The lowest band of a two-dimensional electron in a reversing magnetic field

H = −∂²/∂x² + (−i∂/∂y − A(x))² acts in the continuum plane. The field B = A′ is −1 for x < 0, 0 for 0 < x < 1, −0.5 for 1 < x < 3 and 1 for x > 3, and A(0) = 0. Enclose E, the bottom of the spectrum.

Bounds are rounded outwards (lower ones down, upper ones up), and the least values of G and the parabolas' minima are rounded down. Gaps come from the printed numbers.

Here A = −x, 0, −½x + 0.5 and x − 4 in turn. For ψ = e^(iky)f(x), the potential for f is (A − k)², with lowest level E(k). The commutator of the two velocities gives H ≥ B ≥ −1. Dropping the field altogether gives 0.

From above, take f = 33 + 16x − 4x² on −1.5 < x < 5.5, and 0 elsewhere.
x | ∫f² | ∫f′² | ∫Af² | ∫A²f²
−1.5 to 0 | 3114/5 | 744 | 10071/40 | 11097/70
0 to 1 | 23783/15 | 448/3 | 0 | 0
1 to 3 | 68206/15 | 128/3 | −34103/15 | 157382/105
3 to 5.5 | 6625/3 | 2680/3 | −14875/24 | 32125/42
The best k is ⟨A⟩ ≈ −0.2947, with energy 0.2041 + 0.2702 − 0.0868, so E ≤ 0.388.

At k = −0.3, for any continuous F, expanding ∫(f′ + Ff)² ≥ 0 bounds E(k) by the least of G = F′ − F² + (A + 0.3)².
x | F | G | least
below 0 | −0.66 + 0.8x | 0.4544 + 0.456x + 0.36x² | 0.310
0 to 0.25 | −0.66 + 0.64x | 0.2944 + 0.8448x − 0.4096x² | 0.294
0.25 to 0.5 | −0.61 + 0.44x | 0.1579 + 0.5368x − 0.1936x² | 0.280
0.5 to 0.75 | −0.57 + 0.36x | 0.1251 + 0.4104x − 0.1296x² | 0.297
0.75 to 1 | −0.51 + 0.28x | 0.1099 + 0.2856x − 0.0784x² | 0.280
1 to 1.25 | −0.51 + 0.28x | 0.6599 − 0.5144x + 0.1716x² | 0.285
1.25 to 1.5 | −0.56 + 0.32x | 0.6464 − 0.4416x + 0.1476x² | 0.316
1.5 to 1.75 | −0.56 + 0.32x | 0.6464 − 0.4416x + 0.1476x² | 0.316
1.75 to 2 | −0.49 + 0.28x | 0.6799 − 0.5256x + 0.1716x² | 0.285
2 to 2.25 | −0.49 + 0.28x | 0.6799 − 0.5256x + 0.1716x² | 0.315
2.25 to 2.5 | −0.31 + 0.2x | 0.7439 − 0.676x + 0.21x² | 0.286
2.5 to 2.75 | −0.11 + 0.12x | 0.7479 − 0.7736x + 0.2356x² | 0.286
2.75 to 3 | 0.22 | 0.5916 − 0.8x + 0.25x² | 0.282
3 to 3.25 | −0.26 + 0.16x | 13.7824 − 7.3168x + 0.9744x² | 0.294
3.25 to 3.5 | −1.04 + 0.4x | 13.0084 − 6.568x + 0.84x² | 0.310
3.5 to 3.75 | −1.46 + 0.52x | 12.0784 − 5.8816x + 0.7296x² | 0.282
3.75 to 4 | −1.76 + 0.6x | 11.1924 − 5.288x + 0.64x² | 0.280
above 4 | −2.56 + 0.8x | 7.9364 − 3.304x + 0.36x² | 0.355
So E(−0.3) ≥ 0.280, against an uncertified estimate of 0.342.

Outside −3.5 ≤ k ≤ 2.5, |A − k| ≥ 2.5 for 0 ≤ x ≤ 3. Any zero of A − k then has 2.5 magnetic lengths of uniform field on each side. Cut out with Neumann ends, that oscillator starts above 0.98|B|, and the potential is higher everywhere else, so E(k) ≥ 0.98. In between, E(k) − k² is a minimum of functions linear in k, so it's concave and lies above its chords. Fine step potentials bound E(k) at each node:
k | E(k) ≥ | parabola below E back to the last node (rounded) | its minimum
−3.5 | 8.695 | – | –
−0.7 | 0.436 | k² + 1.2504k + 0.8213 | 0.436 at −0.7
−0.4 | 0.346 | k² + 0.8000k + 0.5060 | 0.346 at −0.4
−0.3 | 0.342 | k² + 0.6600k + 0.4500 | 0.341 at −0.33
−0.23 | 0.345 | k² + 0.5729k + 0.4239 | 0.341 at −0.286
0 | 0.389 | k² + 0.4213k + 0.3890 | 0.344 at −0.21
0.3 | 0.508 | k² + 0.0967k + 0.3890 | 0.389 at 0
1.1 | 0.902 | k² − 0.9075k + 0.6903 | 0.484 at 0.45
2.5 | 0.999 | k² − 3.5307k + 3.5758 | 0.459 at 1.77
The weakest stretch, −0.4 to −0.3, gives E ≥ 0.341.

Finite elements at k = −0.308 give E ≤ 0.342156. Adding nodes where the bound is weakest, with each E(k) bounded to five places:
nodes | weakest k | lower | gap/max abs(B) | seconds
2 | 0.14 | −4.6 | 4.9 | 0.8
4 | −0.56 | 0.07 | 0.27 | 1
7 | −0.38 | 0.3353 | 0.0069 | 3
11 | −0.31 | 0.34203 | 1.3e-4 | 4
12 | −0.31 | 0.342112 | 4.4e-5 | 4
With 12 nodes, the parabolas stay above the unrounded upper bound outside [−0.33, −0.3], so any minimizing k lies there.

At k = −0.308, ⟨x⟩ ≈ 1.87, ⟨(A − k)²⟩ ≈ 0.160 and E″ ≈ 1.1, and the regions hold 0.0569, 0.1928, 0.5608 and 0.1895 of the state (uncertified). The band dips at least 0.657 below the bulk Landau level 1.